A strict-correlation bound on the ground state of three electrons hopping on 5 sites of a honeycomb lattice

A finite lattice model has three spin-polarized electrons, at most one per site. Along two unit vectors at 60°, the sites are A (3,0), B (4,0), C (1,1), D (2,1), E (0,2):

      A B
   C D
  E

The Coulomb pair energy 60/r is rounded to w = 60, 35, 23, 17 at squared distances r² = 1, 3, 7, 12. A uniform field, adding 18 per unit of the first coordinate, gives the rounded site energies v = A 54, B 72, C 18, D 36, E 0. With n_i counting the particles on site i, the Hamiltonian is Ĥ = T + Σ v_i n_i + W, where W is the total repulsion and T hops with amplitude −t = −20 along the bonds AB, AD, CD, CE. E₀ is its lowest eigenvalue.

Bounds are rounded outwards (lower ones down, upper ones up). Gaps come from the printed numbers.

The pair energies are
   B  C  D  E
A 60 35 60 23
B    23 35 17
C       60 60
D          35

Upper bounds. Without hopping, a best configuration (list of occupied sites) is ACE, with repulsion 35 + 23 + 60 = 118 and site energy 72, so E₀ ≤ 190. A trial vector from diagonalizing 10 states gives E₀ ≤ 149.19, with ⟨n⟩ = A 0.44, B 0.55, C 0.58, D 0.46, E 0.97. Gaps are relative to the 40.81 that hopping gains.

Lower bounds. For any potential u, Ĥ = (T + Σ (v_i + u_i) n_i) + (W − Σ u_i n_i). The first part describes free fermions, and is at least the sum of its lowest filled levels, which are rounded down here. The second is classical, and is at least its minimum over the 10 configurations.
1. Take u = 0. The filled levels sum to −15.90 + 13.05 + 36.00 = 33.15. The classical minimum is 87, at BDE. So E₀ ≥ 120.15 (gap 71%).
2. Take u = −v, which leaves bare hopping. The filled levels sum to −34.65 − 20.00 + 0.00 = −54.65. The classical minimum is 118 + 72 = 190, at ACE (tied with BCE). So E₀ ≥ 135.35 (gap 34%).
3. Take the mean field of the trial occupations, Σ_{j≠i} w_ij ⟨n_j⟩, rounded and shifted: u = (33, 2, 44, 44, 0). The filled levels sum to −6.31 + 47.03 + 62.12 = 102.84. The classical minimum is 118 − 90 = 28, at BCD. So E₀ ≥ 130.84 (gap 45%).
4. Maximize over u, which is Kohn–Sham theory with the strictly correlated functional, and round: u = (19, 0, 47, 35, 16). The filled levels sum to 7.98 + 40.67 + 60.32 = 108.97. The classical minimum is 118 − 82 = 36, at ACE (tied with BCD and BDE). So E₀ ≥ 144.97 (gap 10%).

Before u is rounded, mixtures of the free ground states and of the classical minima share one density, A 0.49, B 0.51, C 0.53, D 0.51, E 0.96 (uncertified). The determinant of the filled levels is itself a trial state, with energy at most 150.2. The gap of 4.22 has two sources: the trial vector lies 0.81 above step 4's sum of levels and 3.41 above its classical minimum. Eight of the vector's likeliest configurations are
configuration | repulsion W | Σu | W − Σu above its minimum | probability
ACE | 35 + 23 + 60 = 118 | 82 | 0 | 0.266
BDE | 35 + 17 + 35 = 87 | 51 | 0 | 0.258
BCE | 23 + 17 + 60 = 100 | 63 | 1 | 0.252
ADE | 60 + 23 + 35 = 118 | 70 | 12 | 0.144
CDE | 60 + 60 + 35 = 155 | 98 | 21 | 0.030
ABE | 60 + 23 + 17 = 100 | 35 | 29 | 0.021
BCD | 23 + 35 + 60 = 118 | 82 | 0 | 0.019
ACD | 35 + 60 + 60 = 155 | 101 | 18 | 0.0082

Changing the hopping, with u optimized anew and each gap relative to that hopping's gain:
t | E₀ ≥, with u = 0 | E₀ ≥, best u | E₀ ≤ | gap
1 | 140.9 | 188.712 | 188.857 | 13%
3 | 140.5 | 184.99 | 185.90 | 22%
10 | 135.4 | 169.20 | 172.15 | 17%
20 | 120.1 | 144.97 | 149.19 | 10%
30 | 98.9 | 120.02 | 124.68 | 7.1%
100 | −82.6 | −63.18 | −59.34 | 1.5%